Counting the levels of the Gaussian well

In the continuum in three dimensions, H = −∇² + V(r) (ħ = 1, mass ½), with V(r) = −400e^(−r²). For E = −150, −200 and −270, limit the number N(ℓ) of levels below E with angular momentum ℓ, and the total Σ(2ℓ + 1)N(ℓ).

Limits and their constants are rounded outwards to the digits shown (lower ones down, upper ones up), before being turned into whole counts. The tables' limits and the percentages come from the printed numbers.

In t = ln r, N(ℓ) counts the levels of −d²/dt² − q below −λ², where λ = ℓ + ½ and q = r²(E − V). At E = −150, q = 50r²(8e^(−r²) − 3), which peaks at r ≈ 0.65 and vanishes at 0.990. As q ≤ 47.4 ≤ 7.5², only ℓ ≤ 6 can count (Hardy). Each nodal interval needs its own share of ∫q₊^p dt, where q₊ = max(q, 0) (Bargmann for p = 1, otherwise Glaser–Martin–Grosse–Thirring):
∫q₊ dt ≈ 51.438, times 1/2, gives N ≤ 25.72/λ
∫q₊² dt ≈ 1650.4, times 3/16, gives N ≤ 309.5/λ³
∫q₊⁴ dt ≈ 2567400, times 945/8192, gives N ≤ 296200/λ⁷
∫√q₊ dt ≈ 11.507, times 2/π, gives N ≤ 7.33, as V is monotonic (Calogero–Cohn)
Solvable wells in t, with y ∝ r^b, give both limits. Morse's c + A(2y − y²) has ⌈(√A − √(λ² − c))/|b| − ½⌉ levels. Pöschl and Teller's c + Ay/(1 + y)² has ⌈(√(A + b²/4) − 2√(λ² − c))/b − ½⌉ levels. A negative count means none. Interval arithmetic proves:
(a) Aimed at ℓ = 4, y = (r/0.65)^(3/2) allows q ≥ −15.1 + 62(2y − y²), so N ≥ ⌈4.749 − 2√(λ² + 15.1)/3⌉.
(b) Aimed at ℓ = 0, y = (r/0.65)² allows q ≥ 47(2y − y²), so N ≥ ⌈2.927 − λ/2⌉.
(c) Aimed at ℓ = 4, y = (r/0.61)⁴ allows q ≤ 11.7 + 152y/(1 + y)², so N ≤ ⌈2.623 − √(λ² − 11.7)/2⌉ for λ² > 11.7.
(d) Aimed at ℓ = 0, y = (r/0.54)^(5/2) allows q ≤ 0.1 + 208y/(1 + y)², so N ≤ ⌈5.291 − 4√(λ² − 0.1)/5⌉.
The table has the three integral limits that depend on λ, which are to be rounded down, and the lettered ones, which are to be rounded up. Then come the range that all the limits prove, Calogero and Cohn's included, and the true N from a validated node count.
ℓ | p=1 | p=2 | p=4 | (a) | (b) | (c) | (d) | proved | N
0 | 51.5 | 2480 | 38000000 | 2.13 | 2.67 | none | 4.99 | 3–5 | 3
1 | 17.2 | 91.8 | 17400 | 1.97 | 2.17 | none | 4.12 | 3–5 | 3
2 | 10.3 | 19.9 | 486 | 1.66 | 1.67 | none | 3.31 | 2–4 | 2
3 | 7.35 | 7.22 | 46.1 | 1.26 | 1.17 | 2.26 | 2.51 | 2–3 | 2
4 | 5.72 | 3.40 | 7.93 | 0.78 | 0.67 | 1.17 | 1.70 | 1–2 | 1
5 | 4.68 | 1.87 | 1.95 | 0.25 | 0.17 | 0.47 | 0.90 | 1 | 1
6 | 3.96 | 1.13 | 0.61 | −0.30 | −0.33 | −0.14 | 0.10 | 0 | 0
The total, 56, is bracketed by 3 + 9 + 10 + 14 + 9 + 11 = 56 and 5 + 15 + 20 + 21 + 18 + 11 = 90. For ℓ ≤ 6, Bargmann alone allows 329, and all the integrals 150. Numerically, as λ rises from ½, N drops at λ ≈ 2.29, 4.17 and 6.00. These have Σλ ≈ 12.46 and Σλ³ ≈ 300.5, which are 48% and 97% of their Lieb–Thirring limits, 25.72 and 309.5.

At E = −200, q = 200r²(2e^(−r²) − 1), which peaks at r ≈ 0.56 and vanishes at 0.833. As q ≤ 28.96 ≤ 5.5², only ℓ ≤ 4 can count. The integrals are about 30.685, 598.95, 346830 and 8.8317, so N ≤ 15.35/λ, 112.4/λ³, 40010/λ⁷ and 5.63.
(a) Aimed at ℓ = 0, y = (r/0.56)² allows q ≥ −0.05 + 29(2y − y²), so N ≥ ⌈2.192 − √(λ² + 0.05)/2⌉.
(b) Aimed at ℓ = 3, y = (r/0.52)⁴ allows q ≤ 6.59 + 96y/(1 + y)², so N ≤ ⌈2.000 − √(λ² − 6.59)/2⌉ for λ² > 6.59.
(c) Aimed at ℓ = 0, y = (r/0.48)^(5/2) allows q ≤ 0.08 + 124y/(1 + y)², so N ≤ ⌈3.983 − 4√(λ² − 0.08)/5⌉.
ℓ | p=1 | p=2 | p=4 | (a) | (b) | (c) | proved | N
0 | 30.7 | 900 | 5130000 | 1.91 | none | 3.66 | 2–4 | 3
1 | 10.3 | 33.4 | 2350 | 1.43 | none | 2.81 | 2–3 | 2
2 | 6.14 | 7.20 | 65.6 | 0.93 | none | 1.996 | 1–2 | 2
3 | 4.39 | 2.63 | 6.22 | 0.43 | 0.82 | 1.20 | 1 | 1
4 | 3.42 | 1.24 | 1.08 | −0.07 | 0.16 | 0.40 | 0–1 | 0
The total, 26, is bracketed by 2 + 6 + 5 + 7 = 20 and 4 + 9 + 10 + 7 + 9 = 39.

At E = −270, q = 400r²e^(−r²) − 270r², which peaks at r ≈ 0.43 and vanishes at 0.627. As q ≤ 11.56 ≤ 3.5², only ℓ ≤ 2 can count. The integrals are about 11.939, 92.547, 8505.6 and 5.4731, so N ≤ 5.970/λ, 17.36/λ³, 981.2/λ⁷ and 3.49.
(a) Aimed at ℓ = 0, y = (r/0.43)² allows q ≥ 11(2y − y²), so N ≥ ⌈1.158 − λ/2⌉.
(b) Aimed at ℓ = 2, y = (r/0.41)⁴ allows q ≤ 2.85 + 36y/(1 + y)², so N ≤ ⌈1.082 − √(λ² − 2.85)/2⌉ for λ² > 2.85.
(c) Aimed at ℓ = 0, y = (r/0.35)³ allows q ≤ 0.19 + 56y/(1 + y)², so N ≤ ⌈2.045 − 2√(λ² − 0.19)/3⌉.
ℓ | p=1 | p=2 | p=4 | (a) | (b) | (c) | proved | N
0 | 11.94 | 139 | 126000 | 0.90 | none | 1.89 | 1–2 | 1
1 | 3.98 | 5.15 | 57.5 | 0.40 | none | 1.09 | 1–2 | 1
2 | 2.39 | 1.12 | 1.61 | −0.10 | 0.17 | 0.41 | 0–1 | 0
The total, 4, is bracketed by 1 + 3 = 4 and 2 + 6 + 5 = 13.